Temple's inequality for the three-state quantum Potts model on the complete graph of five sites

The bonds ⟨ij⟩ are 1–2, 1–3, 1–4, 1–5, 2–3, 2–4, 2–5, 3–4, 3–5, 4–5. Each site has one of three colours. A bond with equal colours has energy J, and each change of one site's colour has amplitude −h. Enclose the lowest eigenvalue E₀ for
  (a) J = 2; h = 1
  (b) J = 2; h = 3
  (c) J = 6; h = 1

Bounds on energies and overlaps are rounded outwards (lower ones down, upper ones up). Percentages come from the rounded numbers as printed.

(a) No off-diagonal element is positive, so by Perron–Frobenius some ground state is nonnegative and has every symmetry. Up to the site permutations (1 2 3 4 5) and (1 2), and renaming the colours, the amplitudes (with their weights) are ψ₁ on AAAAA (3), ψ₂ on AAAAB (30), ψ₃ on AAABB (60), ψ₄ on AAABC (60), ψ₅ on AABBC (90). The weight w counts the configurations that share an amplitude. H is symmetric for the squared norm Σ wψ², and ⟨H⟩ = Σ wψ(Hψ)/Σ wψ². On the amplitudes, H acts as
  (Hψ)₁ = 20ψ₁ − 10ψ₂
  (Hψ)₂ = −ψ₁ + 11ψ₂ − 4ψ₃ − 4ψ₄
  (Hψ)₃ = −2ψ₂ + 5ψ₃ − 2ψ₄ − 3ψ₅
  (Hψ)₄ = −2ψ₂ − 2ψ₃ + 6ψ₄ − 6ψ₅
  (Hψ)₅ = −2ψ₃ − 4ψ₄

Delete row and column 5. What is left maps (3, 4, 5, 4) to (20, 5, 9, 6), so none of its levels is below the smallest entry-by-entry ratio of the second vector to the first (Barta). By interlacing, the second level of these equations is at least β = 5/4. Then ⟨(H − E₀)(H − β)⟩ ≥ 0 gives E₀ ≥ ⟨H⟩ − σ²/(β − ⟨H⟩), for a state of variance σ² with ⟨H⟩ < β (Temple), while E₀ ≤ ⟨H⟩.

ψ = (1, 1, 2, 3, 4) has Hψ = (10, −10, −10, −12, −16), and
  ⟨ψ|ψ⟩ = 3 + 30 + 240 + 540 + 1440 = 2253
  ⟨ψ|Hψ⟩ = 30 − 300 − 1200 − 2160 − 5760 = −9390
  ⟨Hψ|Hψ⟩ = 300 + 3000 + 6000 + 8640 + 23040 = 40980
So ⟨H⟩ = −9390/2253 = −3130/751 ≤ −4.1677 and σ² = 40980/2253 − (9390/2253)² ≈ 0.8187. In terms of the three sums, Temple's bound is (β⟨ψ|Hψ⟩ − ⟨Hψ|Hψ⟩)/(β⟨ψ|ψ⟩ − ⟨ψ|Hψ⟩), so E₀ ≥ [(5/4)·(−9390) − 40980]/[(5/4)·2253 + 9390] = −4686/1085 ≥ −4.3189.

ψ = (2, 5, 8, 11, 14) has Hψ = (−10, −23, −34, −44, −60), and
  ⟨ψ|ψ⟩ = 12 + 750 + 3840 + 7260 + 17640 = 29502
  ⟨ψ|Hψ⟩ = −60 − 3450 − 16320 − 29040 − 75600 = −124470
  ⟨Hψ|Hψ⟩ = 300 + 15870 + 69360 + 116160 + 324000 = 525690
So ⟨H⟩ = −124470/29502 = −6915/1639 ≤ −4.2190 and σ² = 525690/29502 − (124470/29502)² ≈ 0.0185. Then E₀ ≥ [(5/4)·(−124470) − 525690]/[(5/4)·29502 + 124470] ≥ −4.2225. This state's squared overlap with the ground state is at least (β − ⟨H⟩)/(β − E₀) (Eckart), and so by the lower bound at least 0.999.

Hence −4.2225 ≤ E₀ ≤ −4.2190, a gap of 0.043% of the trial energy's depth below the best unsymmetrized configuration (at 4). Numerically (uncertified) E₀ ≈ −4.22029, so the lower bound has 63% of the slack.

(b) Now
  (Hψ)₁ = 20ψ₁ − 30ψ₂
  (Hψ)₂ = −3ψ₁ + 9ψ₂ − 12ψ₃ − 12ψ₄
  (Hψ)₃ = −6ψ₂ − ψ₃ − 6ψ₄ − 9ψ₅
  (Hψ)₄ = −6ψ₂ − 6ψ₃ + 6ψ₄ − 18ψ₅
  (Hψ)₅ = −6ψ₃ − 12ψ₄ − 8ψ₅

Delete row and column 5. What is left maps (5, 5, 4, 3) to (−50, −54, −52, −36), so β = −13.

ψ = (2, 3, 3, 4, 4) has Hψ = (−50, −63, −81, −84, −98), and
  ⟨ψ|ψ⟩ = 12 + 270 + 540 + 960 + 1440 = 3222
  ⟨ψ|Hψ⟩ = −300 − 5670 − 14580 − 20160 − 35280 = −75990
  ⟨Hψ|Hψ⟩ = 7500 + 119070 + 393660 + 423360 + 864360 = 1807950
So ⟨H⟩ = −75990/3222 ≤ −23.5847 and σ² = 1807950/3222 − (75990/3222)² ≈ 4.8871. Then E₀ ≥ [−13·(−75990) − 1807950]/[−13·3222 + 75990] ≥ −24.0465.

ψ = (6, 8, 10, 11, 12) has Hψ = (−120, −198, −232, −258, −288), and
  ⟨ψ|ψ⟩ = 108 + 1920 + 6000 + 7260 + 12960 = 28248
  ⟨ψ|Hψ⟩ = −2160 − 47520 − 139200 − 170280 − 311040 = −670200
  ⟨Hψ|Hψ⟩ = 43200 + 1176120 + 3229440 + 3993840 + 7464960 = 15907560
So ⟨H⟩ = −670200/28248 ≤ −23.7255 and σ² = 15907560/28248 − (670200/28248)² ≈ 0.2365. Then E₀ ≥ [−13·(−670200) − 15907560]/[−13·28248 + 670200] ≥ −23.7477. This state's squared overlap with the ground state is at least 0.997.

Hence −23.7477 ≤ E₀ ≤ −23.7255, a gap of 0.080% of the trial energy's depth below the best unsymmetrized configuration (at 4). Numerically E₀ ≈ −23.7310, so the lower bound has 75% of the slack.

(c) Now
  (Hψ)₁ = 60ψ₁ − 10ψ₂
  (Hψ)₂ = −ψ₁ + 35ψ₂ − 4ψ₃ − 4ψ₄
  (Hψ)₃ = −2ψ₂ + 21ψ₃ − 2ψ₄ − 3ψ₅
  (Hψ)₄ = −2ψ₂ − 2ψ₃ + 18ψ₄ − 6ψ₅
  (Hψ)₅ = −2ψ₃ − 4ψ₄ + 8ψ₅

Delete row and column 5. What is left maps (1, 2, 3, 5) to (40, 37, 49, 80), so β = 16.

ψ = (0, 0, 1, 2, 4) has Hψ = (0, −12, 5, 10, 22), and
  ⟨ψ|ψ⟩ = 60 + 240 + 1440 = 1740
  ⟨ψ|Hψ⟩ = 300 + 1200 + 7920 = 9420
  ⟨Hψ|Hψ⟩ = 4320 + 1500 + 6000 + 43560 = 55380
So ⟨H⟩ = 9420/1740 = 157/29 ≤ 5.4138 and σ² = 55380/1740 − (9420/1740)² ≈ 2.5184. Then E₀ ≥ [16·9420 − 55380]/[16·1740 − 9420] = 1589/307 ≥ 5.1758.

ψ = (0, 1, 3, 6, 11) has Hψ = (−10, −1, 16, 34, 58), and
  ⟨ψ|ψ⟩ = 30 + 540 + 2160 + 10890 = 13620
  ⟨ψ|Hψ⟩ = −30 + 2880 + 12240 + 57420 = 72510
  ⟨Hψ|Hψ⟩ = 300 + 30 + 15360 + 69360 + 302760 = 387810
So ⟨H⟩ = 72510/13620 = 2417/454 ≤ 5.3238 and σ² = 387810/13620 − (72510/13620)² ≈ 0.1308. Then E₀ ≥ [16·72510 − 387810]/[16·13620 − 72510] ≥ 5.3115. This state's squared overlap with the ground state is at least 0.998.

Hence 5.3115 ≤ E₀ ≤ 5.3238, a gap of 0.18% of the trial energy's depth below the best unsymmetrized configuration (at 12). Numerically E₀ ≈ 5.3193, so the lower bound has 63% of the slack.